Ten impenetrable particles of unequal masses

Point particles of masses 1, 2, 2, 3, 2, 3, 1, 3, 4 and 1 keep that order in a hard box of length 1. H = −Σ(1/mᵢ)∂ᵢ², and ψ vanishes at every contact, so this is a billiard in a 10-simplex. Bound its ground energy E, in units of π².

Bounds are rounded outwards (lower ones down, upper ones up). Percentages come from the printed bounds.

Equal masses m are free fermions with E = 385/m, and adding mass lowers E, so 385/4 ≤ E ≤ 385.

Let s₀, …, s₁₀ be the gaps. Their product φ is positive, and its local energy Hφ/φ, whose minimum is a lower bound (Barta), is 2/(s₀s₁) + 1/(s₁s₂) + 1/(s₂s₃) + 2/(3s₃s₄) + 1/(s₄s₅) + 2/(3s₅s₆) + 2/(s₆s₇) + 2/(3s₇s₈) + 1/(2s₈s₉) + 2/(s₉s₁₀). Apply AM–GM with the weights (8, 4, 5, 3, 5, 3, 7, 4, 3, 8)/50. The resulting monomial is least at s = (8, 12, 9, 8, 8, 8, 10, 11, 7, 11, 8)/100, so π²E ≥ 8×50³/(7¹⁴·8⁶⁰·9¹⁵·10²⁰·11²²·12¹⁹)^(1/50), or E ≥ 135.1.

Dropping the kinetic energy of every (k + 1)-th particle turns it into a wall that may stand anywhere. A block between walls costs e/length², and by Hölder the blocks together cost at least (Σ∛e)³. Unequal blocks are triangles and tetrahedra, certified by finite elements. Their e and all cube roots are rounded down.

k | frozen particles | blocks' masses and e | cost
1 | 1, 3, 5, 7, 9 | (2) 1/2; (3) 1/3; (3) 1/3; (3) 1/3; (1) 1 | (0.793 + 0.693 + 0.693 + 0.693 + 1)³ ≥ 58.05
1 | 2, 4, 6, 8, 10 | (1) 1; (2) 1/2; (2) 1/2; (1) 1; (4) 1/4 | (1 + 0.793 + 0.793 + 1 + 0.629)³ ≥ 74.88
2 | 1, 4, 7, 10 | (2, 2) 5/2; (2, 3) 2.062; (3, 4) 1.450 | (1.357 + 1.272 + 1.131)³ ≥ 53.15
2 | 2, 5, 8 | (1) 1; (2, 3) 2.062; (3, 1) 3.111; (4, 1) 2.812 | (1 + 1.272 + 1.459 + 1.411)³ ≥ 135.9
2 | 3, 6, 9 | (1, 2) 3.643; (3, 2) 2.062; (1, 3) 3.111; (1) 1 | (1.538 + 1.272 + 1.459 + 1)³ ≥ 146.2
3 | 1, 5, 9 | (2, 2, 3) 6.125; (3, 1, 3) 7.028; (1) 1 | (1.829 + 1.915 + 1)³ ≥ 106.7
3 | 2, 6, 10 | (1) 1; (2, 3, 2) 6.265; (1, 3, 4) 6.752 | (1 + 1.843 + 1.890)³ ≥ 106.0
3 | 3, 7 | (1, 2) 3.643; (3, 2, 3) 5.325; (3, 4, 1) 6.896 | (1.538 + 1.746 + 1.903)³ ≥ 139.5
3 | 4, 8 | (1, 2, 2) 9.163; (2, 3, 1) 8.346; (4, 1) 2.812 | (2.092 + 2.028 + 1.411)³ ≥ 169.2

Each particle moves in k of its k + 1 rows, so E ≥ 58.05 + 74.88 ≥ 132.9, E ≥ (53.15 + 135.9 + 146.2)/2 ≥ 167.6 and E ≥ (106.7 + 106.0 + 139.5 + 169.2)/3 ≥ 173.8. From above, try Πsᵃ, with a power a for each gap.

gap | adjacent Σ1/m | a | Σ(1/m)/(2a − 1) | mean s
s₀ | 1 | 3/2 | 1/2 | 4/45.5 = 0.088
s₁ | 1 + 1/2 = 3/2 | 7/4 | 3/5 | 4.5/45.5 = 0.099
s₂ | 1/2 + 1/2 = 1 | 3/2 | 1/2 | 4/45.5 = 0.088
s₃ | 1/2 + 1/3 = 5/6 | 3/2 | 5/12 | 4/45.5 = 0.088
s₄ | 1/3 + 1/2 = 5/6 | 3/2 | 5/12 | 4/45.5 = 0.088
s₅ | 1/2 + 1/3 = 5/6 | 3/2 | 5/12 | 4/45.5 = 0.088
s₆ | 1/3 + 1 = 4/3 | 7/4 | 8/15 | 4.5/45.5 = 0.099
s₇ | 1 + 1/3 = 4/3 | 7/4 | 8/15 | 4.5/45.5 = 0.099
s₈ | 1/3 + 1/4 = 7/12 | 5/4 | 7/18 | 3.5/45.5 = 0.077
s₉ | 1/4 + 1 = 5/4 | 7/4 | 1/2 | 4.5/45.5 = 0.099
s₁₀ | 1 | 3/2 | 1/2 | 4/45.5 = 0.088

With Σ(2a + 1) = 45.5 and the fourth column's sum, Dirichlet's integral gives π²E ≤ 44.5×43.5×(191/36)/4. A polynomial factor improves on it:

degree | terms | E ≤ | excess over 173.8 | time
0 | 1 | 260.2 | 50% | 7 ms
1 | 11 | 259.3 | 49% | 8 ms
2 | 66 | 238.3 | 37% | 20 ms
3 | 286 | 233.6 | 34% | 0.2 s

So 173.8 ≤ E ≤ 233.6, where the lower bound is that of k = 3. The last trial state has the mean gaps (0.089, 0.103, 0.091, 0.086, 0.085, 0.085, 0.100, 0.100, 0.076, 0.097, 0.088).